A particle in a wavy disc with the harmonics 2 and 6

A hard wall follows (1.5ρ cos t, ρ sin t), with ρ = 1 + 0.15 cos 2t − 0.05 cos 6t. Bound the lowest eigenvalue λ of the continuum −∇² inside.

Bounds, including those on the sums u and v, are rounded outwards (lower ones down, upper ones up). Percentages come from the printed bounds.

The area is 1.51875π, so Faber–Krahn gives λ ≥ 3.807. In polar coordinates, these two sums solve −∇²ψ = k²ψ exactly, for k = 2.13 and 2.26:

u = J₀(2.13r) + 0.91 J₂(2.13r) cos 2θ + 0.94 J₄(2.13r) cos 4θ − 8.6 J₆(2.13r) cos 6θ
v = J₀(2.26r) + 0.87 J₂(2.26r) cos 2θ + 0.62 J₄(2.26r) cos 4θ − 3.9 J₆(2.26r) cos 6θ

Along the part of the wall that symmetry doesn't repeat, with each term rounded to four decimals and left out if that gives zero:

t | r, θ | u on the wall | v on the wall
0° | 1.650, 0.0° | −0.3821 + 0.4157 + 0.1942 − 0.2233 = 0.0045 | −0.4006 + 0.3681 + 0.1487 − 0.1362 = −0.0200
7.5° | 1.656, 5.0° | −0.3838 + 0.4077 + 0.1843 − 0.1970 = 0.0112 | −0.4012 + 0.3601 + 0.1409 − 0.1201 = −0.0203
15° | 1.663, 10.1° | −0.3856 + 0.3868 + 0.1507 − 0.1135 = 0.0384 | −0.4017 + 0.3408 + 0.1152 − 0.0691 = −0.0148
22.5° | 1.641, 15.4° | −0.3795 + 0.3587 + 0.0906 + 0.0099 = 0.0797 | −0.3997 + 0.3187 + 0.0694 + 0.0061 = −0.0055
30° | 1.566, 21.1° | −0.3519 + 0.3210 + 0.0170 + 0.1012 = 0.0873 | −0.3852 + 0.2928 + 0.0132 + 0.0621 = −0.0171
37.5° | 1.436, 27.1° | −0.2792 + 0.2591 − 0.0414 + 0.1036 = 0.0421 | −0.3315 + 0.2451 − 0.0325 + 0.0641 = −0.0548
45° | 1.275, 33.7° | −0.1491 + 0.1648 − 0.0640 + 0.0530 = 0.0047 | −0.2171 + 0.1614 − 0.0509 + 0.0331 = −0.0735
52.5° | 1.120, 41.0° | 0.0101 + 0.0545 − 0.0569 + 0.0114 = 0.0191 | −0.0637 + 0.0547 − 0.0458 + 0.0072 = −0.0476
60° | 1.002, 49.1° | 0.1467 − 0.0497 − 0.0387 − 0.0063 = 0.0520 | 0.0743 − 0.0507 − 0.0314 − 0.0040 = −0.0118
67.5° | 0.934, 58.1° | 0.2302 − 0.1412 − 0.0190 − 0.0098 = 0.0602 | 0.1606 − 0.1452 − 0.0155 − 0.0062 = −0.0063
75° | 0.906, 68.1° | 0.2648 − 0.2212 + 0.0012 − 0.0056 = 0.0392 | 0.1968 − 0.2281 + 0.0010 − 0.0035 = −0.0338
82.5° | 0.900, 78.8° | 0.2721 − 0.2810 + 0.0195 + 0.0032 = 0.0138 | 0.2045 − 0.2900 + 0.0159 + 0.0020 = −0.0676
90° | 0.900, 90.0° | 0.2719 − 0.3038 + 0.0274 + 0.0081 = 0.0036 | 0.2043 − 0.3135 + 0.0224 + 0.0052 = −0.0816

A fine grid with a bound on the second derivative proves u ≥ 0.0035 and v ≤ −0.0036 on the whole wall. As v(0) = 1, a nodal domain of v lies inside, so λ ≤ 2.26² = 5.1076. If u were negative somewhere inside, that nodal domain would have the level 2.13², and so by Faber–Krahn an area of at least 1.274π. For r ≤ 0.5, |Jₘ(x)| ≤ (x/2)ᵐ/m! gives u ≥ J₀(1.065) − 0.133 > 0. The remaining area 1.26875π is too small. So u is positive, and by Barta λ ≥ 2.13² = 4.5369. Linear programs for the coefficients, which must leave a margin for the gaps in the grid, give:

highest order | lower | upper | gap/upper | time
0 | 2.09 | 7.15 | 71% | 0.2 s
2 | 4.30 | 5.25 | 18% | 0.4 s
4 | 4.32 | 5.25 | 18% | 0.4 s
8 | 4.67 | 4.94 | 5.5% | 0.6 s
14 | 4.761 | 4.840 | 1.6% | 0.8 s
22 | 4.775 | 4.828 | 1.1% | 1.1 s
34 | 4.776 | 4.827 | 1.1% | 1.6 s

The best lower bound, 4.776, beats Faber–Krahn by 25%.